Borromean windows of AAAAB and its parts, in Yukawa wells

Particles move in the three-dimensional continuum at zero total momentum, with H = Σkᵢpᵢ² + gΣxᵢⱼ v(rᵢⱼ), p = −i∇ and v(r) = −exp(−r)/r. Here k = ħ²/2m is 1/4 for A and 1 for B, and x is 0.4 for AA and 1 for AB. Like particles are bosons. For AAA, AAB, AAAA, AAAB and AAAAB, numbered as written, bound the critical g above which H has negative spectrum. Which can be bound while none of their parts is?

Bounds are rounded outwards (lower ones down, upper ones up), which can only narrow a proved window. The table's ratios come from the printed bounds, and are also rounded outwards.

Counting nodes at zero energy shows that p² + gv first binds at g₀ ∈ [1.6798, 1.6799]. So a pair binds at g₀(kᵢ + kⱼ)/x, which is in [2.099, 2.100] for AA and [2.099, 2.100] for AB.
If the kinetic energy T is at least Σaᵢⱼpᵢⱼ², with each pᵢⱼ conjugate to rᵢⱼ, then H ≥ 0 for g ≤ g₀ min(a/x). The naive shares (kᵢ + kⱼ)/(number of bodies − 1) drop each pair's overall motion, and Hall and Post's (kᵢ + kⱼ)(mᵢ + mⱼ)/Σm do not. Better still, take a simplex with squared edges Dᵢⱼ, put (Dⱼₗ − Dᵢₗ)/2Dᵢⱼ of each spectator's pₗ into pᵢⱼ, match T whenever pᵢ = −pⱼ and the rest vanish, and tune D until a is nearly proportional to x. Shares and their equations are exact rationals, used unrounded, and decimals of a/x are rounded down. In the other direction, a trial state has negative energy above g = ⟨T⟩/⟨−Σxv⟩.

AAA. For AA, the naive a/x = 5/8 gives 1.049, and Hall and Post's 5/6 gives 1.399. A Gaussian with ⟨r²⟩ ≈ 4.05 has ⟨T⟩ ≤ 0.5559 and ⟨Σxv⟩ ≤ −0.2461, so its energy is negative from g = 2.259.

AAB. For AA and AB, the naive a/x = (5/8, 5/8) gives 1.049, and Hall and Post's (10/9, 25/36) gives 1.166. Edges D₁₂ = 25 and D₁₃ = 38 give p₁₂ = (p₁ − p₂)/2 and p₁₃ = (p₁ − p₃)/2 + (13/76)p₂. Matching needs
a₁₂ + 0.2164 a₁₃ ≈ 0.5
(1/4) a₁₂ + 1.4503 a₁₃ ≈ 1.25
so T ≈ 0.3256 p₁₂² + 0.8058 (p₁₃² + p₂₃²). Now a/x ≥ (0.8140, 0.8057), and nothing binds up to 1.353. A Gaussian with ⟨r²⟩ ≈ (3.02, 4.40) has ⟨T⟩ ≤ 1.068 and ⟨Σxv⟩ ≤ −0.4865, so its energy is negative from g = 2.196.

AAAA. For AA, the naive a/x = 5/12 gives 0.699, and Hall and Post's 5/8 gives 1.049. A Gaussian with ⟨r²⟩ ≈ 4.05 has ⟨T⟩ ≤ 0.8339 and ⟨Σxv⟩ ≤ −0.4922, so its energy is negative from g = 1.695.

AAAB. For AA and AB, the naive a/x = (5/12, 5/12) gives 0.699, and Hall and Post's (10/13, 0.4807) gives 0.807. Edges D₁₂ = 19 and D₁₄ = 28 give p₁₂ = (p₁ − p₂)/2 and p₁₄ = (p₁ − p₄)/2 + (9/56)(p₂ + p₃). Matching needs
(3/2) a₁₂ + (361/1568) a₁₄ = 1/2
(1/2) a₁₂ + (2937/1568) a₁₄ = 5/4
so T = (313/1300) (p₁₂² + p₁₃² + p₂₃²) + (196/325) (p₁₄² + p₂₄² + p₃₄²). Now a/x ≥ (0.6019, 0.6030), and nothing binds up to 1.011. A Gaussian with ⟨r²⟩ ≈ (3.23, 4.59) has ⟨T⟩ ≤ 1.391 and ⟨Σxv⟩ ≤ −0.8491, so its energy is negative from g = 1.639.

AAAAB. For AA and AB, the naive a/x = (5/16, 5/16) gives 0.524, and Hall and Post's (10/17, 0.3676) gives 0.617. Edges D₁₂ = 11 and D₁₅ = 16 give p₁₂ = (p₁ − p₂)/2 and p₁₅ = (p₁ − p₅)/2 + (5/32)(p₂ + p₃ + p₄). Matching needs
2 a₁₂ + 0.2363 a₁₅ ≈ 0.5
(3/4) a₁₂ + 2.2920 a₁₅ ≈ 1.25
so T ≈ 0.1930 (p₁₂² + p₁₃² + p₁₄² + p₂₃² + p₂₄² + p₃₄²) + 0.4822 (p₁₅² + p₂₅² + p₃₅² + p₄₅²). Now a/x ≥ (0.4825, 0.4822), and nothing binds up to 0.809. A Gaussian with ⟨r²⟩ ≈ (3.36, 4.72) has ⟨T⟩ ≤ 1.696 and ⟨Σxv⟩ ≤ −1.293, so its energy is negative from g = 1.312.

Sums of correlated Gaussians (their number and time in brackets) give upper bounds. The last column is the critical g relative to the g at which one of the cluster's pairs first binds, so it is at most 1.
cluster | critical g ≥ | ≤, small basis | ≤, large basis | ratio
AAA | 1.399 | 1.708 (8, 0.4 s) | 1.700 (32, 3.4 s) | [0.666, 0.810]
AAB | 1.353 | 1.678 (8, 0.2 s) | 1.654 (32, 1.7 s) | [0.644, 0.788]
AAAA | 1.049 | 1.381 (6, 1 s) | 1.373 (28, 21 s) | [0.499, 0.655]
AAAB | 1.011 | 1.349 (6, 0.2 s) | 1.327 (28, 6.1 s) | [0.481, 0.633]
AAAAB | 0.809 | 1.116 (6, 2.2 s) | 1.104 (28, 44 s) | [0.385, 0.526]
AAA is bound with no bound part for 1.700 < g ≤ 2.099. AAB is bound with no bound part for 1.654 < g ≤ 2.099. AAAA is bound with no bound part for 1.373 < g ≤ 1.399. AAAB is bound with no bound part for 1.327 < g ≤ 1.353. AAAAB has negative spectrum before any pair does, but AAAB is only excluded up to 1.011, so which of them binds first is undecided.